Three charges, L = 1 with even parity: a lower bound from the local energy, built term by term

Particles 1 and 2 move with masses 1 and 2 and charges −1 and −1, around a fixed particle 3 of charge 1.5. The distances of 1 and 2 from 3 are a and b, and from each other u. Throughout, ∇² stands for Σ∇ᵢ²/mᵢ and ∇f·∇g for Σ∇ᵢf·∇ᵢg/mᵢ, summed over the moving particles. E is the lowest level with orbital angular momentum 1 and even parity. In units with ħ = 1, in which the Coulomb energy of unit charges at unit distance is 1,
  H = −∇²/2 + V, with V = −3/(2a) − 3/(2b) + 1/u.
A large variational calculation gives E ≈ −0.600012 (computed), and the continuum for this symmetry starts at −0.5625 (the symmetry rules out s orbitals). The task is to prove a lower bound without a basis set.

The configurations are |a − b| ≤ u ≤ a + b. The cosines of the triangle's angles at 1, 2 and 3 are c₁ = (a² + u² − b²)/(2au), c₂ = (b² + u² − a²)/(2bu) and c = (a² + b² − u²)/(2ab). The Cartesian coordinates x₁, y₁, x₂, y₂ are measured from 3. The lowest state with angular momentum 0 about the z axis is unique and has no nodes beyond those that its symmetry forces, so it is χ times a function of a, b and u, where χ = x₁y₂ − y₁x₂. As ∇²χ = 0, ∇²(χf) = χΔf, where Δf = ∇²f + 2∇χ·∇f/χ. Then
  |∇a|² = 1, |∇b|² = 1/2, |∇u|² = 3/2, ∇a·∇b = 0, ∇a·∇u = c₁, ∇b·∇u = c₂/2, Δa = 4/a, Δb = 2/b, Δu = 6/u.

The local energy of φ = χ exp(−S) is
  W = Hφ/φ = V + ΔS/2 − |∇S|²/2.
For any state ψ of this form, integration by parts gives ⟨ψ|H − W|ψ⟩ = ∫|∇ψ − ψ∇φ/φ|²/2 ≥ 0, so E ≥ inf W (Barta's inequality). Here S must be finite inside the region. It may have cusps, but no kink across a surface, which would add a delta function to W. W is concave in the coefficients of S, so optimizing them is a convex problem with one constraint for each configuration, and only a few constraints are active. Adding a multiple of f to S changes W at the rate Δf/2 − ∇S·∇f. It can raise the best bound by at most its coefficient times the sum of these rates, weighted by the active constraints' Lagrange multipliers. Limits are for ε → 0⁺. Where W diverges, the constraint is that its leading coefficient is not negative, and the rates are those of that coefficient. The rates use the printed coefficients. Multipliers and optimized values are only computed. The multipliers add up to 1, apart from those where W diverges, and negligible ones are left out. “Proved” means that W ≥ the bound, with its denominators cleared, was verified rigorously for all configurations by Bernstein subdivision. Proved bounds are rounded down, and the gaps and their percentages come from the bounds and E as printed.

Start with S = αa + βb + γu, for which
  W = (4α − 3)/(2a) + (2β − 3)/(2b) + (3γ + 1)/u − α²/2 − β²/4 − 3γ²/4 − αγc₁ − βγc₂/2.
With γ = 0, β = 1.5 and α = 0.75, E ≥ −0.85 is proved, which leaves a gap of 0.25 to the computed E.
At the optimum, the active constraints are:
  (1) a = 1/ε + 5, b = 5, u = 1/ε (particle 1 far away, in line on the same side of 3): W → −α²/2 − αγ − β²/4 + βγ/2 − 3γ²/4 + β/5 − 3/10, multiplier 1
  (2) a = 5 + ε, b = ε, u = 5 (particle 2 at 3, in line on the same side of 3): εW → β − 3/2, multiplier 0.55
  (3) a = ε, b = 5 + ε, u = 5 (particle 1 at 3, in line on the same side of 3): εW → 2α − 3/2, multiplier 0.37
Constraint (1) lies on a = 1/ε + ℓ, b = ℓ, u = 1/ε for some ℓ, where
  W → (2β − 3)/(2ℓ) − (α + γ)²/2 − (β − γ)²/4.

Each new term comes from a scan of simple ones, with constants sized from the variational wave function. Every candidate in turn is added, with all the coefficients roughly optimized, and one is picked by how much of the gap it closes, with a penalty for a long Δf. The other candidates shown are sampled afterwards, favouring those that gain, but leaving out any that beat it or nearly tie. Pairs of the candidates shown are tried too, though some may be skipped. A pair is kept only if it looks clearly better than those tried that include the term picked and have no tiny coefficient. The search also tries dropping a term that it added earlier, or changing any constant in it. These tries are reported only when they are adopted.

Round 1. About 200 candidates are tried for a term δf, including these:
  f = b²/(5 + b), Δf = 5/(5 + b) − 4b/(5 + b)² + b²/(5 + b)³.
  f = a²/(b + u), Δf = 10/(b + u) − 2a²/(b(b + u)²) − 6a²/(u(b + u)²) − 4ac₁/(b + u)² + 2a²(2 + c₂)/(b + u)³.
  f = ab/(a + b), Δf = 2a/(b(a + b)) + 4b/(a(a + b)) − 3a/(a + b)² − 6b/(a + b)² + 3ab/(a + b)³.
  f = (b − u)/(30 + b + u), Δf = 2/(b(30 + b + u)) − 6/(u(30 + b + u)) − 2(b − u)/(b(30 + b + u)²) − 6(b − u)/(u(30 + b + u)²) + 2/(30 + b + u)² + 2(2 + c₂)(b − u)/(30 + b + u)³.
One more from the sample is left out, because its weighted sum of rates is unreliable.
With all the coefficients optimized again:
  f | rates at (1), (2), (3) | weighted sum | best δ | bound
  b²/(5 + b) | −0.4, 0, 0 | −0.4 | no gain (meaning under about 1% of what is left to gain)
  a²/(b + u) | −0.95, −1, 0 | −1.5 | −0.14 | −0.760
  ab/(a + b) | −0.55, 1, 2 | 0.74 | 0.23 | −0.715
  (b − u)/(30 + b + u) | 0, 0.033, 0 | 0.018 | no gain
Some of their pairs, including the one that looked best, as δf + ηg:
  f | g | best δ, η | bound
  a²/(b + u) | ab/(a + b) | −0.0096, 0.21 | −0.712
  b²/(5 + b) | ab/(a + b) | −0.22, 0.31 | −0.709
  a²/(b + u) | (b − u)/(30 + b + u) | −0.15, 1.4 | −0.749
  b²/(5 + b) | a²/(b + u) | −0.38, −0.18 | −0.671
Keep b²/(5 + b) and a²/(b + u), so that S = αa + βb + γu + δb²/(5 + b) + ηa²/(b + u).
With η = −0.18, δ = −0.36, γ = −0.18, β = 1.45 and α = 0.785, E ≥ −0.673 is proved, which leaves a gap of 0.073.
At the optimum, the active constraints are:
  (1) a = 1/ε + 0.35, b = 1.19, u = 1/ε + 0.84 (particle 1 far away, 114° apart as seen from 3): multiplier 0.613
  (2) a = 0.77, b = 2.87, u = 2.1 (in line on the same side of 3): multiplier 0.21
  (3) a = 1/ε, b = 1/ε² + 1/ε, u = 1/ε² (both far away, in line on the same side of 3): W → −α²/2 + αγ − β²/4 − βγ/2 − βδ/2 − 3γ²/4 − γδ/2 − δ²/4, multiplier 0.1
  (4) a = 1/ε + 0.84, b = 1.19, u = 1/ε + 0.35 (particle 1 far away, 66° apart as seen from 3): multiplier 0.07
  (5) a = 0.5, b = 0.3, u = 0.8 (in line on opposite sides of 3): multiplier 0.007

Round 2. About 190 candidates are tried for a term ζf, including these:
  f = a²/(3 + b + u), Δf = 10/(3 + b + u) − 2a²/(b(3 + b + u)²) − 6a²/(u(3 + b + u)²) − 4ac₁/(3 + b + u)² + 2a²(2 + c₂)/(3 + b + u)³.
  f = au/(a + b + u), Δf = (a³ + 11a²b − 3a²u + 2ab² − 8abu − 2b³ + 2b²u + 8bu²)/(2abu(a + b + u)).
  f = ln(5 + a + b + u), Δf = 4/(a(5 + a + b + u)) + 2/(b(5 + a + b + u)) + 6/(u(5 + a + b + u)) − (3 + 2c₁ + c₂)/(5 + a + b + u)².
  f = ln(3 + a), Δf = 4/(a(3 + a)) − 1/(3 + a)².
  f = ln(3 + b + u), Δf = 2/(b(3 + b + u)) + 6/(u(3 + b + u)) − (2 + c₂)/(3 + b + u)².
  f = abu/(5 + a + b + u)³.
  f = bu/(b + u), Δf = −(a²bu − 6b⁴ − 4b³u − 2bu³ − 2u⁴)/(bu(b + u)³).
With all the coefficients optimized again:
  f | rates at (1), (2), (3), (4), (5) | weighted sum | best ζ | bound
  a²/(3 + b + u) | −0.20, 0.47, 0, −0.82, 0.98 | −0.074 | −0.075 | −0.668
  au/(a + b + u) | −0.31, 0.52, −0.48, −0.16, 1.2 | −0.13 | −0.15 | −0.662
  ln(5 + a + b + u) | 0, 0.30, 0, 0, 1.3 | 0.072 | 0.63 | −0.655
  ln(3 + a) | 0, 0.41, 0, 0, 0.97 | 0.093 | 1.4 | −0.645
  ln(3 + b + u) | 0, 0.18, 0, 0, 1.2 | 0.046 | 0.51 | −0.660
  abu/(5 + a + b + u)³ | 0, 0.0053, 0, 0, 0.0065 | 0.0012 | 17 | −0.660
  bu/(b + u) | 0.088, 0.50, 0.014, 0.088, 1.5 | 0.18 | 0.070 | −0.665
Keep ln(3 + a), so that S = αa + βb + γu + δb²/(5 + b) + ηa²/(b + u) + ζ ln(3 + a).
With ζ = 1.4, η = −0.1, δ = −0.5, γ = −0.1, β = 1.6 and α = 0.44, E ≥ −0.647 is proved, which leaves a gap of 0.047.
At the optimum, the active constraints are:
  (1) a = 6.8, b = 1.2, u = 7 (95° apart as seen from 3): multiplier 0.83
  (2) a = 1.56, b = 12.76, u = 11.2 (in line on the same side of 3): multiplier 0.14
  (3) a = 1.7, b = 1/ε + 1.7, u = 1/ε (particle 2 far away, in line on the same side of 3): multiplier 0.03
Constraint (3) lies on a = ℓ, b = 1/ε + ℓ, u = 1/ε for some ℓ, where
  W → (4α − 3)/(2ℓ) − (β + γ + δ)²/4 + 2ζ/(ℓ(3 + ℓ)) − ζ/(2(3 + ℓ)²) − (α − γ + ζ/(3 + ℓ))²/2.

Round 3. Try other constants in the term b²/(5 + b), written as b²/(k + b):
  k = 1: −0.674
  k = 2: −0.661
  k = 10: −0.636
  k = 30: −0.631
Keep k = 30, so that S = αa + βb + γu + δb²/(30 + b) + ηa²/(b + u) + ζ ln(3 + a).
With ζ = 2, η = −0.05, δ = −0.9, γ = −0.07, β = 1.53 and α = 0.32, E ≥ −0.632 is proved, which leaves a gap of 0.032.
At the optimum, the active constraints are:
  (1) a = 7.02, b = 1.22, u = 7.06 (87° apart as seen from 3): multiplier 0.75
  (2) a = 3.5, b = 1.5, u = 5 (in line on opposite sides of 3): multiplier 0.13
  (3) a = 1.5, b = 7.4, u = 5.9 (in line on the same side of 3): multiplier 0.12

Round 4. About 190 candidates are tried for a term κf, including these:
  f = u², Δf = 15. It makes ε²W → −3κ² at a = 1/ε + 5, b = 5, u = 1/ε, so κ = 0.
  f = (a − b)³/(3 + u)², Δf = 12(a − b)²/(a(3 + u)²) − 6(a − b)²/(b(3 + u)²) + 9(a − b)/(3 + u)² − 12(a − b)³/(u(3 + u)³) + 6(a − b)²(c₂ − 2c₁)/(3 + u)³ + 9(a − b)³/(3 + u)⁴.
  f = b²/(5 + b).
  f = ln(10 + b²), Δf = 5/(10 + b²) − 2b²/(10 + b²)².
  f = (a − b)³/(10 + u)², Δf = 12(a − b)²/(a(10 + u)²) − 6(a − b)²/(b(10 + u)²) + 9(a − b)/(10 + u)² − 12(a − b)³/(u(10 + u)³) + 6(a − b)²(c₂ − 2c₁)/(10 + u)³ + 9(a − b)³/(10 + u)⁴.
  f = ab/(a + b + u), Δf = (a³ − 3a²b + 3a²u − 6ab² + 2b³ + 6b²u)/(2abu(a + b + u)).
With all the coefficients optimized again:
  f | rates at (1), (2), (3) | weighted sum | best κ | bound
  (a − b)³/(3 + u)² | −0.013, 0.16, 1.7 | 0.22 | 0.024 | −0.627
  b²/(5 + b) | 0.078, 0.031, −0.36 | 0.019 | 0.50 | −0.622
  ln(10 + b²) | 0.048, 0.017, −0.10 | 0.026 | 0.52 | −0.620
  (a − b)³/(10 + u)² | −0.000061, 0.045, 0.43 | 0.057 | 0.013 | −0.630
  ab/(a + b + u) | 0.012, −0.0064, 0.17 | 0.029 | 0.25 | −0.625
Keep ln(10 + b²), so that S = αa + βb + γu + δb²/(30 + b) + ηa²/(b + u) + ζ ln(3 + a) + κ ln(10 + b²).
With κ = 0.5, ζ = 1.8, η = −0.08, δ = −1.3, γ = −0.094, β = 1.43 and α = 0.35, E ≥ −0.622 is proved, which leaves a gap of 0.022.
At the optimum, the active constraints are:
  (1) a = 7.34, b = 1.52, u = 7.28 (82° apart as seen from 3): multiplier 0.78
  (2) a = 2.7, b = 2.3, u = 5 (in line on opposite sides of 3): multiplier 0.11
  (3) a = 1.36, b = 5.62, u = 4.26 (in line on the same side of 3): multiplier 0.06
  (4) a = 3.94, b = 0.32, u = 4.26 (in line on opposite sides of 3): multiplier 0.05

Round 5. About 180 candidates are tried for a term νf, including these:
  f = au/(5 + a + u)², Δf = 6a/(u(5 + a + u)²) + 4u/(a(5 + a + u)²) + 2c₁/(5 + a + u)² − 2a(9 + 2c₁)/(5 + a + u)³ − 4u(3 + c₁)/(5 + a + u)³ + 3au(5 + 4c₁)/(5 + a + u)⁴.
  f = b²/(5 + a + u), Δf = 5/(5 + a + u) − 4b²/(a(5 + a + u)²) − 6b²/(u(5 + a + u)²) − 2bc₂/(5 + a + u)² + b²(5 + 4c₁)/(5 + a + u)³.
  f = au/(50 + a + u)², Δf = 6a/(u(50 + a + u)²) + 4u/(a(50 + a + u)²) + 2c₁/(50 + a + u)² − 2a(9 + 2c₁)/(50 + a + u)³ − 4u(3 + c₁)/(50 + a + u)³ + 3au(5 + 4c₁)/(50 + a + u)⁴.
  f = ln(30 + a²), Δf = 10/(30 + a²) − 4a²/(30 + a²)².
With all the coefficients optimized again:
  f | rates at (1), (2), (3), (4) | weighted sum | best ν | bound
  au/(5 + a + u)² | −0.0015, −0.0014, 0.011, −0.0058 | −0.00095 | −7.2 | −0.6153
  b²/(5 + a + u) | 0.014, −0.034, −0.84, 0.15 | −0.036 | −0.12 | −0.6173
  au/(50 + a + u)² | −0.000021, 0.000044, 0.00087, −0.00025 | 0.000028 | no gain
  ln(30 + a²) | −0.0175, 0.0478, 0.0822, 0.0192 | −0.0025 | −0.28 | −0.6197
Keep au/(5 + a + u)², so that S = αa + βb + γu + δb²/(30 + b) + ηa²/(b + u) + ζ ln(3 + a) + κ ln(10 + b²) + νau/(5 + a + u)².
With ν = −7.2, κ = 0.5, ζ = 2.7, η = −0.103, δ = −1.2, γ = −0.076, β = 1.407 and α = 0.33, E ≥ −0.6161 is proved, which leaves a gap of 0.016.
At the optimum, the active constraints are:
  (1) a = 7.3, b = 1.55, u = 7.31 (84° apart as seen from 3): multiplier 0.86
  (2) a = 2.2, b = 3.2, u = 5.4 (in line on opposite sides of 3): multiplier 0.06
  (3) a = 4, b = 0.3, u = 4.3 (in line on opposite sides of 3): multiplier 0.04
  (4) a = 1.2, b = 7.2, u = 6 (in line on the same side of 3): multiplier 0.04
  (5) a = 5, b = 5 + ε, u = ε (particles 1 and 2 together): εW → 3γ − 3η + 3ν/20 + 1, multiplier 0.0038

Round 6. About 180 candidates are tried for a term τf, including these:
  f = a(b − u)/(10 + b + u).
  f = (a − b)³/(10 + u)².
  f = ln(20 + (a − b)²), Δf = 8(a − b)/(a(20 + (a − b)²)) − 4(a − b)/(b(20 + (a − b)²)) + 3/(20 + (a − b)²) − 6(a − b)²/(20 + (a − b)²)².
  f = (a − b)³/(3 + u)².
With all the coefficients optimized again:
  f | rates at (1), (2), (3), (4), (5) | weighted sum | best τ | bound
  a(b − u)/(10 + b + u) | −0.057, −0.062, 0.93, 0.032, −1.3 | −0.019 | no gain
  (a − b)³/(10 + u)² | 0.067, −0.012, −0.42, 0.57, 0 | 0.063 | 0.0039 | −0.6150
  ln(20 + (a − b)²) | −0.0021, 0.00015, −0.55, −0.27, 0 | −0.035 | −0.17 | −0.6126
  (a − b)³/(3 + u)² | 0.17, −0.043, −1.5, 2.1, 0 | 0.17 | 0.0079 | −0.6143
Some of their pairs, including the one that looked best, as τf + ξg:
  f | g | best τ, ξ | bound
  a(b − u)/(10 + b + u) | (a − b)³/(3 + u)² | 0.052, 0.059 | −0.6107
  a(b − u)/(10 + b + u) | (a − b)³/(10 + u)² | 0.049, 0.038 | −0.6146
  ln(20 + (a − b)²) | (a − b)³/(3 + u)² | −0.17, 0.0026 | −0.6126
Keep a(b − u)/(10 + b + u) and (a − b)³/(3 + u)², so that S = αa + βb + γu + δb²/(30 + b) + ηa²/(b + u) + ζ ln(3 + a) + κ ln(10 + b²) + νau/(5 + a + u)² + τa(b − u)/(10 + b + u) + ξ(a − b)³/(3 + u)².
With ξ = 0.06, τ = 0.05, ν = −7, κ = 0.2, ζ = 2.2, η = −0.19, δ = −0.43, γ = −0.1, β = 1.394 and α = 0.463, E ≥ −0.611 is proved, which leaves a gap of 0.011.

In all, S = 0.463a + 1.394b − 0.1u − 0.43b²/(30 + b) − 0.19a²/(b + u) + 2.2 ln(3 + a) + 0.2 ln(10 + b²) − 7au/(5 + a + u)² + 0.05a(b − u)/(10 + b + u) + 0.06(a − b)³/(3 + u)²
gives E ≥ −0.611. The gap is 4.4% of the first one, and 29% of the binding energy. Optimized, all the terms give −0.6107, and leaving out one that was added earlier would give:
  without b²/(30 + b): −0.671
  without a²/(b + u): −0.629
  without ln(3 + a): −0.652
  without ln(10 + b²): −0.6143
  without au/(5 + a + u)²: −0.6184
  without a(b − u)/(10 + b + u): −0.6142